The three lowest ³D° levels of Li⁺, with the nucleus screened at κ = 0.004

Two electrons move in continuous space around a fixed nucleus of charge 3. In atomic units,
H = p₁²/2 + p₂²/2 − 3exp(−0.004r₁)/r₁ − 3exp(−0.004r₂)/r₂ + 1/r₁₂.
The ³D° sector has L = 2, odd parity and antisymmetry in the positions of 1 and 2. It has no s orbitals, so its continuum starts at E∞, the screened 2p energy of Li²⁺. Enclose its lowest levels E₁ ≤ E₂ ≤ E₃, relative to the binding energies Bₖ = E∞ − Eₖ, taking the bound on E₄ from a homotopy.

Bounds and the final ranges are rounded outwards (lower ends down, upper ends up), but Ritz values along the path to the nearest. Gaps, shortfalls and margins come from the printed numbers, unless stated otherwise.

The start. Dropping 1/r₁₂ leaves H(0), two electrons in −3exp(−0.004r)/r. Counting nodes in interval arithmetic gives −1.1130398941 ≤ E∞ ≤ −1.1130398939. Every other orbital with l ≥ 1 lies above −0.49, and twice that exceeds E∞, so below E∞ one electron stays in 2p. Screening raises a level by between 0 and 0.012:
orbital | Coulomb | screened ≥ | Coulomb + 0.012
3d | −0.5000000 | −0.4880850 | −0.4880000
4d | −0.2812500 | −0.2694172 | −0.2692500
5d | −0.1800000 | −0.1682721 | −0.1680000
6d | −0.1250000 | −0.1134012 | −0.1130000
7d | −0.0918367 | −0.0803824 | −0.0798367
8d | −0.0703125 | −0.0590258 | −0.0583125
9d | −0.0555556 | −0.0444549 | −0.0435556
10d | −0.0450000 | −0.0341031 | −0.0330000
11d | −0.0371901 | −0.0265111 | −0.0251901
12d | −0.0312500 | −0.0208026 | −0.0192500
13d | −0.0266272 | −0.0164301 | −0.0146272
Adding E∞, the lowest ³D° levels of H(0) are at least −1.60113 (2p3d), −1.38246 (2p4d), −1.28132 (2p5d), −1.22645 (2p6d), −1.19343 (2p7d), −1.17207 (2p8d), −1.15750 (2p9d), −1.14715 (2p10d), −1.13956 (2p11d), −1.13385 (2p12d) and −1.12947 (2p13d).

The homotopy. H(t) = H(0) + t/r₁₂ increases with t, so a lower bound on a level holds for all later t. Each step picks a t at which level j is still under the known bound ρ on level j + 1, and bounds level j by Temple's inequality, Eⱼ ≥ ⟨H⟩ − σ²/(ρ − ⟨H⟩), for a function of 183 terms with variance σ². It starts from H(0)'s level 8, and rounds each bound down:
t | known | ⟨H(t)⟩ | σ² | new
0.295 | E₈ ≥ −1.14715 | −1.147393 | 2.24e-8 | E₇ ≥ −1.14749
0.59 | E₇ ≥ −1.14749 | −1.147722 | 5.41e-8 | E₆ ≥ −1.14796
0.885 | E₆ ≥ −1.14796 | −1.148155 | 6.81e-8 | E₅ ≥ −1.14851
1 | E₅ ≥ −1.14851 | −1.158308 | 8.78e-8 | E₄ ≥ −1.15832
So the index falls from 8 to 4, and that level's Ritz value at t = 1 is −1.15831.

The lowest Ritz values along the path, in the homotopy's space of 183 terms:
t | E₁ | E₂ | E₃ | E₄ | E₅
0 | −1.60112 | −1.38246 | −1.28131 | −1.22644 | −1.19342
0.25 | −1.52556 | −1.33948 | −1.25359 | −1.20709 | −1.17917
0.5 | −1.45568 | −1.29970 | −1.22799 | −1.18927 | −1.16606
0.75 | −1.39156 | −1.26323 | −1.20457 | −1.17299 | −1.15411
1 | −1.33327 | −1.23019 | −1.18341 | −1.15831 | −1.14336

Temple and Lehmann. Take the bound on E₄ as ρ = −1.15832. No level lies between E₃ and ρ, so (H − E₃)(H + 1.15832) ≥ 0. Any ψ with ⟨H⟩ < −1.15832 and variance σ² then gives E₃ ≥ ⟨H⟩ − σ²/(−1.15832 − ⟨H⟩). Temple's bound uses the third Rayleigh–Ritz function, and Lehmann's the function that maximizes the right-hand side, among
ψ = [Aw₂P(Ω) + Aw₁P(Ω − 2)] exp(−1.5r₁ − 0.52r₂) + Aw₂P(Ω − 2) exp(−2.2r₁ − 2.2r₂) − (1 ↔ 2),
where wⱼ = xⱼ + iyⱼ, A = w₁z₂ − z₁w₂, and each P(n) is any polynomial of degree n in r₁, r₂, r₁₂ (absent for n < 0). The table gives the Ritz upper bound, that function's variance, the two lower bounds, and the gap from Lehmann to Ritz.
Ω | terms | Ritz | σ² | Temple | Lehmann | gap/B₃ | seconds
1 | 4 | −0.453 | 0.225 | – | – | – | 0.09
2 | 12 | −1.16583 | 0.00640 | −2.02 | −1.235 | 0.98 | 0.4
3 | 28 | −1.18155 | 8.97e-4 | −1.221 | −1.193 | 0.16 | 0.7
4 | 55 | −1.18324 | 1.49e-4 | −1.1893 | −1.18417 | 0.013 | 1
5 | 96 | −1.183396 | 1.17e-5 | −1.18387 | −1.183468 | 0.0010 | 3
6 | 154 | −1.1834054 | 8.95e-7 | −1.183442 | −1.1834101 | 6.7e-5 | 5
Up to Ω = 1 the Ritz value exceeds −1.15832, so no lower bound is given. Interval arithmetic certifies −1.1834101 ≤ E₃ ≤ −1.1834054, and the upper bound gives the scale B₃ ≈ 0.07037.

A certificate of 10 terms:
ψ = (1 + 0.13r₁₂ − 0.07r₂² − 0.032r₂r₁₂ + 0.0057r₂³ + 0.0017r₂²r₁₂) Aw₂ exp(−1.5r₁ − 0.52r₂) + (0.14 − 0.031r₂ + 0.013r₁₂) Aw₁ exp(−1.5r₁ − 0.52r₂) + (1.5r₁₂) Aw₂ exp(−2.2r₁ − 2.2r₂) − (1 ↔ 2)
has ⟨H⟩ ≈ −1.1814 and σ² ≈ 3.21e-4. Subtracting 3.21e-4/0.02308 gives E₃ ≥ −1.196, which is 0.18 B₃ short of the upper bound. Refitting without each term in turn, with unrounded coefficients, multiplies the shortfall by 3.3, 2.1, 3.9, 1.9, 4.2, 1.7, 1.5, 1.3, 1.1, 1.4.

Where the slack in E₃ is. By quadrature, each range of the larger distance holds these shares of the Ritz function's probability and variance:
max(r₁, r₂) | probability at Ω = 5 | σ² at Ω = 2 | σ² at Ω = 5
below 0.7 | < 0.1% | 4.1% | 35.0%
0.7 to 3 | 2.9% | 71.7% | 35.8%
3 to 20 | 66.4% | 22.9% | 24.9%
20 to 40 | 30.7% | 1.3% | 4.3%
above 40 | < 0.1% | < 0.1% | < 0.1%

Level 2. The lower bound on E₃, rounded down, now serves as ρ = −1.1835, with
ψ = [Aw₂P(Ω) + Aw₁P(Ω − 2)] exp(−1.5r₁ − 0.65r₂) + Aw₂P(Ω − 2) exp(−2.2r₁ − 2.2r₂) − (1 ↔ 2).
Ω | terms | Ritz | σ² | Temple | Lehmann | gap/B₂ | seconds
1 | 4 | −1.212 | 0.00636 | −1.44 | −1.34 | 1.1 | 0.05
2 | 12 | −1.228 | 9.13e-4 | −1.249 | −1.241 | 0.11 | 0.2
3 | 28 | −1.23009 | 1.29e-4 | −1.2329 | −1.23103 | 0.0080 | 0.4
4 | 55 | −1.230189 | 8.69e-6 | −1.23038 | −1.230271 | 7.0e-4 | 0.8
5 | 96 | −1.2301937 | 6.33e-7 | −1.230208 | −1.2301993 | 4.8e-5 | 2
6 | 154 | −1.230193869 | 2.49e-8 | −1.23019441 | −1.23019414 | 2.3e-6 | 3
So −1.23019414 ≤ E₂ ≤ −1.230193869, and the upper bound gives the scale B₂ ≈ 0.1172.

A certificate of 9 terms:
ψ = (1 − 0.26r₂ + 0.093r₁₂ + 0.048r₂² − 0.0065r₁r₂ − 0.016r₂r₁₂ + 0.0051r₁r₁₂ − 0.0054r₂³ + 0.00018r₁r₂²) Aw₂ exp(−1.5r₁ − 0.65r₂) − (1 ↔ 2)
has ⟨H⟩ ≈ −1.22937 and σ² ≈ 2.97e-4. Subtracting 2.97e-4/0.04587 gives E₂ ≥ −1.2359, which is 0.049 B₂ short of the upper bound. Refitted without each term in turn, the shortfall grows by factors of 4.8, 2.0, 2.7, 1.6, 1.1, 2.7, 1.1, 2.7, 1.0.

What mattered for E₂. With the space at Ω = 5 restricted in one way at a time, the unrounded bounds lie this far from the unrounded Ritz value at Ω = 6, in units of B₂:
restriction | terms | Ritz above | Lehmann below
full space | 96 | 1.3e-6 | 4.6e-5
without exp(−2.2r₁ − 2.2r₂) | 76 | 1.0e-5 | 5.6e-4
no r₁₂ in P | 41 | 0.0064 | 0.034
even powers of r₁₂ in P | 60 | 5.4e-4 | 0.019
P linear in r₁₂ | 68 | 2.2e-5 | 0.0017
P quadratic in r₁₂ | 84 | 1.7e-6 | 9.7e-5
only the factor Aw₂ | 76 | 2.7e-6 | 1.0e-4

Level 1. The lower bound on E₂, rounded down, now serves as ρ = −1.231, with
ψ = [Aw₂P(Ω) + Aw₁P(Ω − 2)] exp(−1.5r₁ − 0.87r₂) + Aw₂P(Ω − 2) exp(−2.2r₁ − 2.2r₂) − (1 ↔ 2).
Ω | terms | Ritz | σ² | Temple | Lehmann | gap/B₁ | seconds
0 | 1 | −1.31 | 0.00990 | −1.44 | −1.44 | 0.59 | 0.05
1 | 4 | −1.331 | 0.00122 | −1.344 | −1.343 | 0.054 | 0.08
2 | 12 | −1.33322 | 9.11e-5 | −1.33412 | −1.33372 | 0.0023 | 0.3
3 | 28 | −1.333272 | 8.85e-6 | −1.333359 | −1.333328 | 2.5e-4 | 0.7
4 | 55 | −1.3332741 | 8.43e-7 | −1.3332824 | −1.3332801 | 2.7e-5 | 1
5 | 96 | −1.33327422 | 8.72e-8 | −1.33327508 | −1.33327481 | 2.7e-6 | 2
So −1.33327481 ≤ E₁ ≤ −1.33327422, and the upper bound gives the scale B₁ ≈ 0.2202.

A certificate of 8 terms:
ψ = (1 + 0.19r₁₂ + 0.041r₂² − 0.034r₁r₂ − 0.019r₂r₁₂ + 0.033r₁r₁₂ − 0.013r₁₂² + 0.0016r₂r₁₂²) Aw₂ exp(−1.5r₁ − 0.87r₂) − (1 ↔ 2)
has ⟨H⟩ ≈ −1.333217 and σ² ≈ 3.85e-5. Subtracting 3.85e-5/0.102217 gives E₁ ≥ −1.33360, which is 0.0015 B₁ short of the upper bound. Refitted without each term in turn, the shortfall grows by factors of 70, 12, 15, 11, 1.7, 11, 2.4, 2.0.

Uncertified moments of three trial functions for E₁, where a cusp is the mean logarithmic slope of ψ/A at contact:
function | Ritz, Ω = 2 | Lehmann, Ω = 2 | Ritz, Ω = 5
⟨r₁⟩ = ⟨r₂⟩ | 3.336 | 3.300 | 3.346
⟨r₁₂⟩ | 5.284 | 5.213 | 5.304
⟨1/r₁₂⟩ | 0.2217 | 0.2240 | 0.2213
cusp in r₁ (Kato's value: −1.5) | −1.499 | −1.499 | −1.500

What the starting level buys:
start at t = 0 | steps in t | E₄ ≥ | margin over E₃'s upper bound, in B₃
E₄ ≥ −1.22645 | none | −1.22645 | too low
E₅ ≥ −1.19343 | 0.435 | −1.19407 | too low
E₆ ≥ −1.17207 | 0.375, 0.75 | −1.17331 | 0.14
E₇ ≥ −1.1575 | 0.335, 0.66, 0.99 | −1.15911 | 0.35
E₈ ≥ −1.14715 | 0.295, 0.59, 0.885, 1 | −1.15832 | 0.36
E₉ ≥ −1.13956 | 0.27, 0.53, 0.795, 1, 1 | −1.15832 | 0.36
E₁₀ ≥ −1.13385 | 0.245, 0.48, 0.72, 0.96, 1, 1 | −1.15832 | 0.36
E₁₁ ≥ −1.12947 | 0.22, 0.44, 0.655, 0.875, 1, 1, 1 | −1.15832 | 0.36

What follows. One unit of energy is about 27.211 eV, and the approximate values come from the lower ends. The last 2 columns show how far each lower bound falls short of the best upper one, divided by that level's scale.
k | Bₖ | ≈ Bₖ in eV | H(0) | Lehmann
1 | 0.22023432 to 0.22023492 | 5.99 | 1.2 | 2.7e-6
2 | 0.117153974 to 0.117154247 | 3.19 | 1.3 | 2.3e-6
3 | 0.0703655 to 0.0703703 | 1.91 | 1.4 | 6.7e-5
The fourth ³D° level is bound by at most 0.046.